Ground-state energy of a 4:1:2 mixture of point ions with Z = 1, 3 and 12 in 3 dimensions

Classical point ions of the species P, Q and R, with charges Z = 1, 3 and 12, fill space in the proportions 4:1:2. The pair energy is Z_i Z_j/r. A rigid background of charge density −1 neutralizes them, so a formula unit takes the volume 31. Bound E₀, the infimum of the energy per formula unit P₄QR₂ over all periodic arrangements, with any cell.

Bounds are rounded outwards (lower ones down, upper ones up). Gaps and other differences come from the printed bounds.

Spread each charge over a ball of radius a. That can only lower the repulsions, and the smeared system's field energy is nonnegative. Undoing the self-energy and the change in the background's attraction leaves −3Z²/(5a) − 2πZa²/5 per particle (Onsager, Lieb and Narnhofer). With one radius for all, the best volume is ΣZ²/ΣZ = 301/31, so a = 1.323 and E₀ ≥ −204.70 (bounds use the unrounded a). It's better to let each cover just the background that it neutralizes, which gives −0.9Z²/a:
species | a | bound per particle | number
P | 0.62035 | −1.4508 | 4
Q | 0.89470 | −9.0534 | 1
R | 1.4202 | −91.2517 | 2
The sum is E₀ ≥ −197.360.

Neutral crystals can coexist as thick slabs, and their energies add. The table gives Ewald energies per particle. It has the pure crystals and the best compounds tried (overall or for this composition), whose free parameters are tuned within a range.
formula | structure type | if unmixed | change | value, at most
P | bcc | – | – | −1.44423
Q | bcc | – | – | −9.01236
R | bcc | – | – | −90.83892
PR | rock salt | −46.14158 | −0.14 | −46.27974
PR | NiAs (c/a = 1.63) | −46.14158 | −0.14 | −46.27907
Q₂R | AlB₂ (c/a = 1.06) | −36.28788 | −0.084 | −36.37232
P₃QR | cubic perovskite | −20.83679 | −0.055 | −20.89184
Q₅R | CaCu₅ (c/a = 0.72) | −22.65012 | −0.026 | −22.67646
P₆R | CaB₆ | −14.21490 | −0.048 | −14.26289
Q₁₃R | NaZn₁₃ | −14.85711 | −0.030 | −14.88694
The lowest combination with the right composition is (98/65) PR + (27/65) P₆R + (1/13) Q₁₃R, with E ≤ −197.055. Here PR is Fm-3m with a = 3.733, P at (0, 0, 0), R at (1/2, 1/2, 1/2). Here P₆R is Pm-3m with a = 2.621, R at (0, 0, 0), P at (0.201, 1/2, 1/2). Here Q₁₃R is Fm-3c with a = 7.417, R at (1/4, 1/4, 1/4), Q at (0, 0, 0) and (0, 0.181, 0.119). This state is 0.305 above the better smearing bound. Overlaps account (from unrounded values) for 1.1% (P–P), 4.7% (P–R), 2.6% (Q–Q), 0.7% (Q–R) and 13.8% (R–R), and field energy for the rest.

More generally, replace each pair energy by a smooth h_ij(r) that is no larger. If the matrix of Fourier transforms ĥ_ij(k) is positive semidefinite, the sum of h over all pairs and self-pairs is a sum of squares over k, so keeping k = 0 alone gives E₀ ≥ [Σ n_i n_j ∫(h_ij − v_ij)/31 − Σ n_i h_ii(0)]/2, where n = 4, 1, 2 and v_ij is the true pair energy. A semidefinite program takes h_ij as a Gaussian-smoothed pair energy plus a polynomial in r² times a Gaussian, and interval arithmetic verifies it. Its dual is the relaxed optimum, a set of neighbour shells (uncertified, and counted only above 0.02 neighbours) that no crystal need have. The uniform balls aren't among these functions, which is why a low degree can do worse. The table has the nearest shell of the pairs with R. Gaps are relative to the size of the upper bound.
method | R around P | R around Q | R around R | lower bound | gap | seconds (per Gaussian width)
one radius | – | – | – | −204.70 | 3.9% | –
own radii | – | – | – | −197.360 | 0.15% | –
degree 3 | 4.86 at 1.97 | 0.67 at 2.26 | 20.1 at 2.84 | −198.44 | 0.70% | 0.4
degree 7 | 5.48 at 1.90 | 5.44 at 2.16 | 9.95 at 2.67 | −197.237 | 0.092% | 0.6
degree 15 | 5.4 at 1.89 | 3.87 at 2.15 | 9.9 at 2.66 | −197.170 | 0.058% | 1.3
degree 25 | 5.09 at 1.89 | 6.23 at 2.15 | 9.34 at 2.66 | −197.164 | 0.055% | 2.9
So −197.164 ≤ E₀ ≤ −197.055. For comparison, PR has 12 P around P at 2.64, 6 R around P at 1.87 and 12 R around R at 2.64; P₆R has 1 P around P at 1.05, 4 R around P at 1.93 and 6 R around R at 2.62; Q₁₃R has 1.85 Q around Q at 1.55, 1.85 R around Q at 2.16 and 6 R around R at 3.71.

Do the species mix? For one species with Z = 1 at density 1, the same method proves an energy ε of at least −1.44811 per particle. By scaling, a fully separated state, whatever its crystals, has E ≥ Σ n Z^(5/3) ε ≥ −196.995, and the pure crystals above give E ≤ −196.467. The combination above is lower, so mixing saves between 0.06 and 0.697 per formula unit.